Barta's bound for the Heisenberg model on a ring of 8

For 8 spins 1/2, H = Σ Sᵢ·Sⱼ over 8 bonds: 1–2, 1–8, 2–3, 3–4, 4–5, 5–6, 6–7, 7–8. Bound the lowest energy E with total Sᶻ = 0, and the step from E to the lowest energy with Sᶻ = 1.

Bounds are rounded outwards (lower ones down, upper ones up) unless marked “about”. Errors and the step's range come from the printed bounds.

Rotating the sublattice {1,3,5,7} by π about z (Marshall) makes every exchange element −1/2, so E ≥ min Hψ/ψ for any ψ > 0 on the 70 configurations with 4 spins down. By Lieb–Mattis the ground state has spin (4 − 4)/2 = 0, so E is its energy. If a counts antiparallel bonds, ψ = 1 has Hψ/ψ = 2 − a. As a is at most 8 and averages 8×2×4×4/(8×7) = 32/7, −6 ≤ E ≤ −2.571.

Take ψ = tᵃ with t = 1.41. Exchanging an antiparallel bond's spins adds −½t^(the change in a) to the diagonal energy. The worst configuration at each a:
a | configurations | down spins of the worst | Hψ/ψ
8 | 2 | {1,3,5,7} | −2 − ½(8t⁻²) ≥ −4.012
6 | 24 | {1,2,4,6} | −1 − ½(t² + 2 + 3t⁻²) ≥ −3.749
4 | 36 | {1,2,5,6} | −½(4t²) ≥ −3.977
2 | 8 | {1,2,3,4} | 1 − ½(2t²) ≥ −0.989
So E ≥ −4.012. Raising t worsens the row a = 4, and lowering it a = 8. Numerically, those values of a hold 9.9% and 32% of the true state's weight.

For comparison, H is the sum of the stars of 2 bonds around {1,3,5,7}, with the minima −(2 + 2)/4, so E ≥ −4×1 = −4.

The eigenvector certifies −3.65110 ≤ E ≤ −3.65109. Barta's and Rayleigh's bounds, each optimized, with parameters counted after symmetry and errors relative to that upper end:
  tᵃ (1 parameter): −4.001 (9.6%) and −3.597 (1.5%)
  + pairs at distance 2 (2 parameters): −4.001 (9.6%) and −3.630 (0.58%)
  + all pairs (3 parameters): −3.682 (0.85%) and −3.65058 (0.014%)
Rayleigh's best t is about 1.643, and at its unrounded value Barta's bound is about −5.4.

With 3 spins down, such functions give [−3.1375, −3.12838]. So by them alone the singlet–triplet gap lies between −3.1375 + 3.65058 = 0.51308 and −3.12838 + 3.682 = 0.55362. That sector's eigenvector certifies [−3.12842, −3.12841], and the two eigenvectors narrow the difference to [0.52267, 0.52269].